Staging in an intercalation compound, with V₃, V₄, V₅, V₆ and μ

Each gallery of an infinite layered host is empty or full, n = 0 or 1, and full galleries must be at least 3 apart. The energy is the sum over i of w = V₃nᵢ₋₃nᵢ + V₄nᵢ₋₄nᵢ + V₅nᵢ₋₅nᵢ + V₆nᵢ₋₆nᵢ − μnᵢ. Bound the least energy per gallery, E₀, over all sequences, for (V₃, V₄, V₅, V₆, μ) = (1, 4, 6, 6, 3), (1, 2, 1, −1, 1), (3, 2, 1, 1, 6) and (−2, −1, −2, 2, 2).

A sequence is a walk v → v′ on 13 states, the last six symbols, and w(x) is the cost of appending x, with × if that is forbidden. For any function u, u(v′) − u(v) telescopes, so E₀ ≥ min [w + u(v′) − u(v)] over all steps. Any cycle's mean cost is an upper bound, and the best u reaches the minimum mean cycle.

For (1, 4, 6, 6, 3), no step is cheaper than appending 1 to 000000, so E₀ ≥ −3.

v | w(0) | w(1)
000000 | 0 | −3
000001 | 0 | ×
000010 | 0 | ×
000100 | 0 | −2
001000 | 0 | 1
001001 | 0 | ×
010000 | 0 | 3
010001 | 0 | ×
010010 | 0 | ×
100000 | 0 | 3
100001 | 0 | ×
100010 | 0 | ×
100100 | 0 | 4

Write the state as abdegm. A linear program finds the best polynomial u of each degree.
Karp's algorithm finds the cycle (0000001001), which gives E₀ ≤ −1/2. Gaps are relative to the full range of the energy per gallery, from the minimum to the maximum mean cycle, 11/6.
Degree 1, 6 coefficients: u = (3e + 6g + 9m)/4 gives E₀ ≥ −3/4, a gap of 14%.
Degree 2, 12 coefficients: u = (a + 2b + 3d + 3e + 4g + 5m − 6ag − 11am − bg − 7bm − 2dm)/2 gives E₀ ≥ −1/2. Then no excess Δ = w + u(v′) − u(v) + 1/2 is negative:

v | u | Δ(0) | Δ(1)
000000 | 0 | 1/2 | 0
000001 | 5/2 | 0 | ×
000010 | 2 | 0 | ×
000100 | 3/2 | 1/2 | 0
001000 | 3/2 | 0 | 0
001001 | 3 | 0 | ×
010000 | 1 | 0 | 0
010001 | 0 | 0 | ×
010010 | 5/2 | 0 | ×
100000 | 1/2 | 0 | 11/2
100001 | −5/2 | 5 | ×
100010 | −1/2 | 5/2 | ×
100100 | 2 | 0 | 11/2

Δ vanishes along 001001 → 010010 → 100100 → 001000 → 010000 → 100000 → 000000 → 000001 → 000010 → 000100 → 001001, which repeats (0000001001), with spacings 7 and 3, so E₀ = (V₃ − 2μ)/10 = −1/2. No other cycle ties. A cheapest fault, …(0000001001) 00000001001 (0000001001)…, pays 1/2 on 000000 → 000000. Now vary μ alone. As E₀ is concave, certificates at the crossings and limits (not shown) prove the whole table.

a ground state | E₀ | range
(0) | 0 | μ ≤ 0
(0000001) | −μ/7 | 0 ≤ μ ≤ 7/4
(0000001001) | (1 − 2μ)/10 | 7/4 ≤ μ ≤ 43/6
(0001001) | (5 − 2μ)/7 | 43/6 ≤ μ ≤ 34
(001) | (7 − μ)/3 | μ ≥ 34

For (1, 2, 1, −1, 1), no step is cheaper than appending 1 to 100000, so E₀ ≥ −1 − 1 = −2.

v | w(0) | w(1)
000000 | 0 | −1
000001 | 0 | ×
000010 | 0 | ×
000100 | 0 | 0
001000 | 0 | 1
001001 | 0 | ×
010000 | 0 | 0
010001 | 0 | ×
010010 | 0 | ×
100000 | 0 | −2
100001 | 0 | ×
100010 | 0 | ×
100100 | 0 | −1

Karp's algorithm finds the cycle (001), which gives E₀ ≤ −1/3. Gaps are relative to the full range, 7/12.
Degree 1, 6 coefficients: u = (m − 2a − 2b − 2d − e)/2 gives E₀ ≥ −1/2, a gap of 29%.
Degree 2, 12 coefficients: u = (g + 2m + 2ae + ag + bg − 3a − 2b − d)/3 gives E₀ ≥ −1/3. Then no excess Δ = w + u(v′) − u(v) + 1/3 is negative:

v | u | Δ(0) | Δ(1)
000000 | 0 | 1/3 | 0
000001 | 2/3 | 0 | ×
000010 | 1/3 | 0 | ×
000100 | 0 | 0 | 2/3
001000 | −1/3 | 0 | 5/3
001001 | 1/3 | 0 | ×
010000 | −2/3 | 0 | 2/3
010001 | 0 | 0 | ×
010010 | 0 | 0 | ×
100000 | −1 | 4/3 | 0
100001 | −1/3 | 1 | ×
100010 | −1/3 | 2/3 | ×
100100 | −1/3 | 1/3 | 0

Δ vanishes along 001001 → 010010 → 100100 → 001001, which repeats (001), which is stage 3, so E₀ = (V₃ + V₆ − μ)/3 = −1/3. The only other such cycle, (000001), shares no state with it, so there is no residual entropy. Now vary μ alone.

a ground state | E₀ | range
(0) | 0 | μ ≤ −1
(000001) | (−1 − μ)/6 | −1 ≤ μ ≤ 1
(001) | −μ/3 | μ ≥ 1

For (3, 2, 1, 1, 6), no step is cheaper than appending 1 to 000000, so E₀ ≥ −6.

v | w(0) | w(1)
000000 | 0 | −6
000001 | 0 | ×
000010 | 0 | ×
000100 | 0 | −3
001000 | 0 | −4
001001 | 0 | ×
010000 | 0 | −5
010001 | 0 | ×
010010 | 0 | ×
100000 | 0 | −5
100001 | 0 | ×
100010 | 0 | ×
100100 | 0 | −2

Karp's algorithm finds the cycle (0001), which gives E₀ ≤ −1. Gaps are relative to the full range, 1.
Degree 1, 6 coefficients: u = (3e + 6g + 9m)/2 gives E₀ ≥ −3/2, a gap of 50%.
Degree 2, 12 coefficients: u = b + 2d + 3e + 4g + 5m − bg − bm − 2dm gives E₀ ≥ −1. Then no excess Δ = w + u(v′) − u(v) + 1 is negative:

v | u | Δ(0) | Δ(1)
000000 | 0 | 1 | 0
000001 | 5 | 0 | ×
000010 | 4 | 0 | ×
000100 | 3 | 0 | 0
001000 | 2 | 0 | 0
001001 | 5 | 0 | ×
010000 | 1 | 0 | 0
010001 | 5 | 0 | ×
010010 | 4 | 0 | ×
100000 | 0 | 1 | 1
100001 | 5 | 0 | ×
100010 | 4 | 0 | ×
100100 | 3 | 0 | 1

Δ vanishes along 010001 → 100010 → 000100 → 001000 → 010001, which repeats (0001), which is stage 4, so E₀ = (V₄ − μ)/4 = −1. Other cycles, such as (00001) and (0001001), have no excess either. In all, 12 steps on 10 states lie on such cycles. The largest eigenvalue of their adjacency matrix is the root 1.2752 of x⁸ − x⁴ − x³ − x − 1, whose logarithm, 0.243, is the residual entropy per gallery. Now vary μ alone.

a ground state | E₀ | range
(0) | 0 | μ ≤ 0
(0000001) | −μ/7 | 0 ≤ μ ≤ 7/2
(00001) | (1 − μ)/5 | 7/2 ≤ μ ≤ 6
(0001001) | (5 − 2μ)/7 | 6 ≤ μ ≤ 13
(001) | (4 − μ)/3 | μ ≥ 13

For (−2, −1, −2, 2, 2), no step is cheaper than appending 1 to 000100, so E₀ ≥ −2 − 2 = −4.

v | w(0) | w(1)
000000 | 0 | −2
000001 | 0 | ×
000010 | 0 | ×
000100 | 0 | −4
001000 | 0 | −3
001001 | 0 | ×
010000 | 0 | −4
010001 | 0 | ×
010010 | 0 | ×
100000 | 0 | 0
100001 | 0 | ×
100010 | 0 | ×
100100 | 0 | −2

Karp's algorithm finds the cycle (0001001), which gives E₀ ≤ −1. Gaps are relative to the full range, 1.
Degree 1, 6 coefficients: u = (4a + 8b + 12d + 16e + 20g + 24m)/7 gives E₀ ≥ −8/7, a gap of 14%.
Degree 2, 12 coefficients: u = a + b + 2d + 2e + 3g + 3m − ag gives E₀ ≥ −1. Then no excess Δ = w + u(v′) − u(v) + 1 is negative:

v | u | Δ(0) | Δ(1)
000000 | 0 | 1 | 2
000001 | 3 | 1 | ×
000010 | 3 | 0 | ×
000100 | 2 | 1 | 0
001000 | 2 | 0 | 0
001001 | 5 | 0 | ×
010000 | 1 | 1 | 0
010001 | 4 | 0 | ×
010010 | 4 | 0 | ×
100000 | 1 | 0 | 3
100001 | 4 | 0 | ×
100010 | 3 | 0 | ×
100100 | 3 | 0 | 1

Δ vanishes along 001001 → 010010 → 100100 → 001000 → 010001 → 100010 → 000100 → 001001, which repeats (0001001), with spacings 4 and 3, so E₀ = (V₃ + V₄ − 2μ)/7 = −1. Other cycles, such as (00001001), have no excess either. In all, 11 steps on 10 states lie on such cycles. The largest eigenvalue of their adjacency matrix is the root 1.0970 of x⁸ − x − 1, whose logarithm, 0.093, is the residual entropy per gallery. Now vary μ alone.

a ground state | E₀ | range
(0) | 0 | μ ≤ −2
(00001001) | (−2 − μ)/4 | −2 ≤ μ ≤ 2
(0001001) | (−3 − 2μ)/7 | 2 ≤ μ ≤ 9
(001) | −μ/3 | μ ≥ 9